Bounds on the charge gap of 6-phenylfulvene in the Hubbard model

The molecule is C₁₂H₁₀, with the SMILES C1=CC(=Cc2ccccc2)C=C1. Its 12 carbons, numbered in that order, have one π orbital each, and the 13 bonds are 1–2–…–10, 11–12, 1–12, 3–11 and 5–10. The Hamiltonian is H = −t Σ hᵢⱼ + U Σ nᵢ↑nᵢ↓, where hᵢⱼ = Σσ (c†ᵢσ cⱼσ + h.c.) hops along a bond. Here t = 1 and U = 2, so energies are in units of t.

E(N) is the lowest energy of this finite lattice model with N π electrons and any spin. We bound Δ = E(13) + E(11) − 2E(12), the model's ionization energy less its electron affinity.

Bounds are rounded outwards (lower ones down, upper ones up). Differences and percentages come from the printed numbers.

The Hückel levels are −2.246, −2, −1.334, −1, −0.793, −0.618, 0.178, 1, 1.183, 1.618, 1.821 and 2.190, so 12 free electrons close a shell below a gap of 0.796. Atom by atom, the frontier orbitals are (0.37, 0.60, 0, 0, 0, 0, 0, 0, 0, 0, −0.60, −0.37) at −0.618 and (0.24, −0.29, −0.19, 0.61, 0.08, −0.31, −0.03, 0.32, −0.03, −0.31, −0.29, 0.24) at 0.178.

energy | N = 11 | N = 12 | N = 13 | second difference
free electrons | −15.364 | −15.982 | −15.804 | 0.796
least interaction energy | 0 | 0 | 2 | 2
best determinant found (upper bounds) | −10.461 | −9.932 | −8.874 | 0.529
Lanczos vector (upper bounds) | −11.160 | −10.752 | −9.563 | 0.781

The Lanczos vectors have spins 1/2, 0 and 1/2. To prove Δ > 0, lower bounds on E(11) and E(13) must add up to more than 2×(−10.752) = −21.504. For each N we minimize ⟨H⟩ over moments for which ⟨A†B⟩ is a positive semidefinite matrix and ⟨A†(Σnᵢ − N)⟩ = 0, averaging over the four permutations of the atoms that preserve H, and verify the dual solution in interval arithmetic. For N = 11 and 13 every multiplet has a member with total Sᶻ = ½, so that is fixed too. Rung 0 draws A and B from 1, cᵢσ, nᵢ, nᵢ↑nᵢ↓, cᵢ↑cᵢ↓ and the spins Sᵢ, and each later rung adds a family, all together with adjoints, spin-rotated images and i ↔ j.

rung | added | most moments | seconds | E(11) ≥ | E(12) ≥ | E(13) ≥ | Δ ≥ | Δ ≤
0 | – | 454 | 0.8 | −15.358 | −15.758 | −13.804 | −7.658 | 10.793
1 | nᵢ↓cᵢ↑ on the 12 atoms | 650 | 1.1 | −11.883 | −11.350 | −10.081 | −0.460 | 1.977
2 | Sᶻᵢcⱼ↑ + S⁻ᵢcⱼ↓ on the 13 bonds | 1374 | 5.5 | −11.487 | −11.004 | −9.794 | 0.223 | 1.285
3 | Sᶻᵢcₖ↑ + S⁻ᵢcₖ↓ on the 16 pairs i, k two bonds apart | 2854 | 32 | −11.379 | −10.887 | −9.702 | 0.423 | 1.051
4 | c†ᵢσ cⱼσ′ and cᵢσ cⱼσ′ on the 13 bonds | 3766 | 67 | −11.376 | −10.884 | −9.698 | 0.430 | 1.045

Rung 2 is the first to prove Δ > 0. By the last, 12 electrons are favoured over both 11 and 13 for every chemical potential between −10.752 + 11.376 = 0.624 and −9.698 + 10.752 = 1.054. The last brackets on the three energies are 0.216, 0.132 and 0.135 wide, which makes that on Δ 0.615 wide, or 79% of the trial states' |Δ|.

Rung 3 gives these bounds when it is told less about the sector.

rung 3 with | E(11) ≥ | E(12) ≥ | E(13) ≥ | Δ ≥ | Δ ≤
no condition on Sᶻ | −11.413 | −10.887 | −9.742 | 0.349 | 1.051
only ⟨Σnᵢ⟩ = N | −11.413 | −10.887 | −9.742 | 0.349 | 1.051

These are some of the last rung's uncertified moments, with the symmetry-averaged trial states' in brackets.

moment | N = 11 | N = 12 | N = 13
⟨n₁⟩ | 0.916 (0.907) | 1.042 (1.043) | 1.151 (1.161)
⟨n₂⟩ | 0.866 (0.814) | 1.063 (1.067) | 1.166 (1.173)
⟨n₃⟩ | 0.946 (0.973) | 1.005 (1.005) | 1.129 (1.141)
⟨n₄⟩ | 0.824 (0.799) | 0.896 (0.877) | 1.071 (1.072)
⟨n₅⟩ | 0.949 (0.974) | 0.988 (0.990) | 1.030 (1.024)
⟨n₆⟩ | 0.933 (0.949) | 0.974 (0.974) | 1.032 (1.024)
⟨n₇⟩ | 0.961 (0.981) | 0.989 (0.991) | 1.018 (1.010)
Σ⟨nᵢ↑nᵢ↓⟩ | 1.536 (1.726) | 2.062 (2.175) | 2.639 (2.755)

For other values of U rung 2 gives:

U | E(11) | E(12) | E(13) | Δ ≥ | trial Δ | Δ ≤
1 | [−13.181, −13.072] | [−13.232, −13.152] | [−12.574, −12.500] | 0.549 | 0.732 | 0.892
4 | [−9.195, −8.404] | [−7.882, −7.304] | [−5.357, −4.738] | 0.056 | 1.466 | 2.622
8 | [−6.904, −5.754] | [−4.739, −4.117] | [1.050, 2.027] | 2.380 | 4.507 | 5.751
16 | [−5.203, −4.061] | [−2.516, −2.137] | [10.803, 11.823] | 9.874 | 12.036 | 12.794